8 to 54 fermions held together by a linear potential

N identical fermions move in the three-dimensional continuum at zero total momentum, with H = Σpᵢ²/2m + Σv(rᵢⱼ) over all pairs and v(r) = r. Units are ħ = m = 1. They have four spin states. Bound the bottom E of the spectrum when these hold 3 + 2 + 2 + 1, 4 + 2 + 1 + 1, 10 + 9 + 5 + 2 or 20 + 19 + 8 + 7 particles.

Bounds are rounded outwards (lower ones down, upper ones up), with each boson energy in the summary rounded up. Gaps come from the printed numbers.

Pairs. At zero total momentum H is the sum over pairs of ap² + v with a = 2/N (Hall–Post), so an even pair is above that operator's lowest even level, and an odd pair above its lowest odd one. Even pairs outnumber odd ones by at most Σ(column − row) over the Young diagram whose columns are the spin populations.
Stars. H is also half the sum, over each choice of a central particle, of the others moving independently around it in ap² + v with a = 1/(N − 1) (Lévy-Leblond). They must fill its levels by Pauli's rule. Let Fₙ be the sum of the lowest n states; labels such as 1p count the levels within a partial wave. A spin state with n particles then contributes [(N − n)Fₙ + nFₙ₋₁]/2.
Upper bounds come from determinants of oscillator orbitals, the lowest being exp(−r²/2s), filled in the order x, y, z, xx, xy, xz, yy, …. With Q quanta, their internal kinetic energy is (Q + (3/2)(N − 1))/2s, and their potential energy is a sum of Talmi integrals Iₖ, the means of v in the densities r²ᵏ exp(−r²/2s). As v is concave in r², any tangent α + λr² lies above it, and that solvable problem bounds E from the same side (envelope theory).

N = 3 + 2 + 2 + 1. At a = 1/4 the even and odd levels are at least 1.472 and 2.117. The diagram gives 4, so at least 12 of the 28 pairs are odd, and E ≥ 16 × 1.472 + 12 × 2.117 ≥ 48.95. At a = 1/7 the lowest states are at or above 1.222 (1s) and 1.757 (1p ×3), so E ≥ 2.5 F₃ + 7.5 F₂ + 5.5 F₁ = 2.5 × 4.736 + 7.5 × 2.979 + 5.5 × 1.222 ≥ 40.90. The determinant has Q = 4 and ⟨H⟩ = 7.25/s + (59/4)I₀ + (21/2)I₁ + (11/4)I₂. At s = 0.422, I₀, I₁, … ≈ 1.0366, 1.3822, 1.6586, so ⟨H⟩ ≈ 17.180 + 34.364 and E ≤ 51.55. The tangent at r = 1.29 has α ≈ 0.6450 and λ ≈ 0.3876, so E ≤ 28α + 14.5√(16λ) ≤ 54.17.

N = 4 + 2 + 1 + 1. At a = 1/4 the even and odd levels are at least 1.472 and 2.117. The diagram gives 0, so at least 14 of the 28 pairs are odd, and E ≥ 14 × 1.472 + 14 × 2.117 ≥ 50.24. At a = 1/7 the lowest states are at or above 1.222 (1s) and 1.757 (1p ×3), so E ≥ 2 F₄ + 2 F₃ + 3 F₂ + 8 F₁ = 2 × 6.493 + 2 × 4.736 + 3 × 2.979 + 8 × 1.222 ≥ 41.17. The determinant has Q = 4 and ⟨H⟩ = 7.25/s + (53/4)I₀ + (27/2)I₁ + (5/4)I₂. At s = 0.421, I₀, I₁, … ≈ 1.035, 1.381, 1.657, so ⟨H⟩ ≈ 17.22 + 34.43 and E ≤ 51.65. The tangent at r = 1.29 has α ≈ 0.6450 and λ ≈ 0.3876, so E ≤ 28α + 14.5√(16λ) ≤ 54.17.

N = 10 + 9 + 5 + 2. At a = 1/13 the even and odd levels are at least 0.994 and 1.429. The diagram gives −67, so at least 196 of the 325 pairs are odd, and E ≥ 129 × 0.994 + 196 × 1.429 ≥ 408.3. At a = 1/25 the lowest states are at or above 0.799 (1s), 1.149 (1p ×3), 1.398 (2s) and 1.452 (1d ×5), so E ≥ 8 F₁₀ + 13.5 F₉ + 4.5 F₈ + 10.5 F₅ + 2.5 F₄ + 12 F₂ + F₁ = 8 × 12.904 + 13.5 × 11.452 + 4.5 × 10.000 + 10.5 × 5.644 + 2.5 × 4.246 + 12 × 1.948 + 1 × 0.799 ≥ 396.8. The determinant has Q = 34 and ⟨H⟩ = 35.75/s + (5197/64)I₀ + (2421/16)I₁ + (139/32)I₂ + (1129/16)I₃ + (1125/64)I₄. At s = 0.213, I₀, I₁, … ≈ 0.73648, 0.98197, 1.1784, 1.3467, 1.4963, so ⟨H⟩ ≈ 167.84 + 334.84 and E ≤ 502.7. The tangent at r = 1.08 has α ≈ 0.5400 and λ ≈ 0.4630, so E ≤ 325α + 71.5√(52λ) ≤ 526.4.

N = 20 + 19 + 8 + 7. At a = 1/27 the even and odd levels are at least 0.779 and 1.120. The diagram gives −354, so on average at least 892.5 of the 1431 pairs are odd, and E ≥ 538.5 × 0.779 + 892.5 × 1.120 ≥ 1419. At a = 1/53 the lowest states are at or above 0.622 (1s), 0.894 (1p ×3), 1.088 (2s), 1.130 (1d ×5), 1.300 (2p ×3) and 1.344 (1f ×7), so E ≥ 17 F₂₀ + 27.5 F₁₉ + 9.5 F₁₈ + 23 F₈ + 27.5 F₇ + 3.5 F₆ = 17 × 23.350 + 27.5 × 22.006 + 9.5 × 20.662 + 23 × 7.782 + 27.5 × 6.652 + 3.5 × 5.522 ≥ 1579. The determinant has Q = 107 and ⟨H⟩ ≈ 93.25/s + 3544 √s. At s = 0.14, ⟨H⟩ ≈ 666 + 1326 and E ≤ 1992. The tangent at r = 0.97 has α ≈ 0.4850 and λ ≈ 0.5155, so E ≤ 1431α + 186.5√(108λ) ≤ 2086.

Summary. The first bound puts every pair in the even level. The gap is between the best lower bound and the upper one, relative to the trial state's kinetic energy.
N | no Pauli rule | parity | stars | upper bound | gap
3 + 2 + 2 + 1 | 41.21 | 48.95 | 40.90 | 51.55 | 15% (parity)
4 + 2 + 1 + 1 | 41.21 | 50.24 | 41.17 | 51.65 | 8.2% (parity)
10 + 9 + 5 + 2 | 323.0 | 408.3 | 396.8 | 502.7 | 56% (parity)
20 + 19 + 8 + 7 | 1114 | 1419 | 1579 | 1992 | 62% (stars)
Subtracting the energy of a Gaussian state of as many bosons proves that antisymmetry costs at least 48.95 − 41.36 = 7.59 for N = 3 + 2 + 2 + 1, 50.24 − 41.36 = 8.88 for N = 4 + 2 + 1 + 1, 408.3 − 324.1 = 84.2 for N = 26 and 1579 − 1119 = 460 for N = 54.